Periodic minorants for the fluxonium potential 0.5φ² − 4 cos φ

A Josephson junction shunted by an inductor, at zero flux, has H = 4n² + V in units of its charging energy, with V = 0.5φ² − 4 cos φ. Here n = −i d/dφ, and φ runs over the whole line. Bound the two lowest levels, E₀ and E₁.

Bounds, including those on π² and E₁ − E₀, are rounded outwards (lower ones down, upper ones up). Gaps come from the printed numbers.

Replacing the cosine by −4 leaves an oscillator of frequency √8, so E₀ ≥ −2.59 and E₁ ≥ 0.24. To do better, take a whole number M, put z = cos(φ/M), and keep the first J of the positive terms in φ² = M²[2(1 − z) + (1/3)(1 − z)² + (4/45)(1 − z)³ + …], for |φ| ≤ πM. Neumann cuts at ±πM only lower the levels, so in each parity the lesser of the inner level and the least V outside is a lower bound. With M = 2, V > 15.6 outside, as π² > 9.8, and J = 1 gives V ≥ −8z² − 4z + 8 inside. The inner problem's lowest even and odd states ψ have the sign of a factor G, so μₜ = ∫zᵗGψ dφ are moments of a positive measure (Handy and Bessis). Write (H − E)Gh(z) = GR, with primes for d/dz. Then ∫GRψ dφ = 0 is their recursion.
For E₀, with G = 1 and μ₀ = 1:
  R = (z² − 1)h″ + zh′ + (−8z² − 4z + 8 − E)h
  −8μₜ₊₂ − 4μₜ₊₁ + [(t² + 8) − E]μₜ − t(t − 1)μₜ₋₂ = 0
  μ₂ = 1 − 0.125E − 0.5μ₁
  μ₃ = (−8 + E + 22μ₁ − 2Eμ₁)/16
  μ₄ = (96 − 22E + E² − 92μ₁ + 8Eμ₁)/64
At E = −1.3,
  h = z⁴ + 0.4z² + 0.37
  h′ = 4z³ + 0.8z
  h″ = 12z² + 0.8
  R = −8z⁶ − 4z⁵ + 22.1z⁴ − 1.6z³ − 9.64z² − 1.48z + 2.641
R is positive for −1 < z < 1. As h > 0 too, the local energy E + R/h exceeds E, and E₀ > −1.3 (Barta).
For E₁, with G = sin(φ/4) and μ₀ = 1:
  R = (z² − 1)h″ + (2z + 1)h′ + (−8z² − 4z + 8.25 − E)h
  −8μₜ₊₂ − 4μₜ₊₁ + [0.25(4t² + 4t + 33) − E]μₜ + tμₜ₋₁ − t(t − 1)μₜ₋₂ = 0
  μ₂ = (33 − 4E − 16μ₁)/32
  μ₃ = (−25 + 4E + 98μ₁ − 8Eμ₁)/64
  μ₄ = (1825 − 392E + 16E² − 1440μ₁ + 128Eμ₁)/1024
At E = 4.16,
  h = z⁶ + 2z⁵ + 2.6z⁴ + 4z³ + 5z² + 3.44z + 1.614
  h′ = 6z⁵ + 10z⁴ + 10.4z³ + 12z² + 10z + 3.44
  h″ = 30z⁴ + 40z³ + 31.2z² + 24z + 10
  R = −8z⁸ − 20z⁷ + 17.29z⁶ + 31.78z⁵ − 13.366z⁴ − 12.76z³ + 4.578z² + 0.4936z + 0.04126
R is positive for −1 < z < 1, with minimum 0.029 at z ≈ −0.0458. Also h > 0, so E₁ > 4.16.

The table has the best bounds found for other M and J too, each with an exactly checked h. Diagonalization guides the choice of M, E and the highest moment, and the times leave out the lower orders run first. The gap is from E₀'s lower bound to its best upper bound, which is given below, relative to E₁ − E₀ ≈ 5.42.

M | J | highest moment in either parity | E₀ ≥ | E₁ ≥ | gap | seconds
2 | 1 | 12 | −1.065 | 4.23 | 0.0033 | 0.2
2 | 2 | 12 | −1.0493 | 4.349 | 4.2×10⁻⁴ | 0.2
3 | 1 | 16 | −1.0551 | 4.319 | 0.0015 | 0.2
3 | 3 | 20 | −1.047065 | 4.37549 | 9.2×10⁻⁶ | 0.4
4 | 4 | 32 | −1.0470166 | 4.376353 | 2.7×10⁻⁷ | 0.9
5 | 8 | 40 | −1.04701539 | 4.3763769940 | 4.4×10⁻⁸ | 2

For M = 3 and J = 3 the potential is −16.4z³ + 2.7z² − 1.2z + 10.9. Moments up to z⁴, z⁸, z¹², z¹⁶ and z²⁰ give E₀ ≥ −3.8, −1.26, −1.0516, −1.047103 and −1.047065.

From above, a Gaussian of variance v, and φ times it, have the energies
  1/v + 0.5v − 4 exp(−0.5v)
  3/v + 1.5v − 4(1 − v) exp(−0.5v)

oscillator states of each parity | v | E₀ ≤ | E₁ ≤
1 | 0.7 | −1.0401 | 4.50
4 | 0.7 | −1.046965 | 4.3782
12 | 0.7 | −1.04701515 | 4.3763770004
45 | 0.6 | −1.04701515 | 4.3763770002

So the best bounds put the transition energy E₁ − E₀ in [5.423392144, 5.423392391].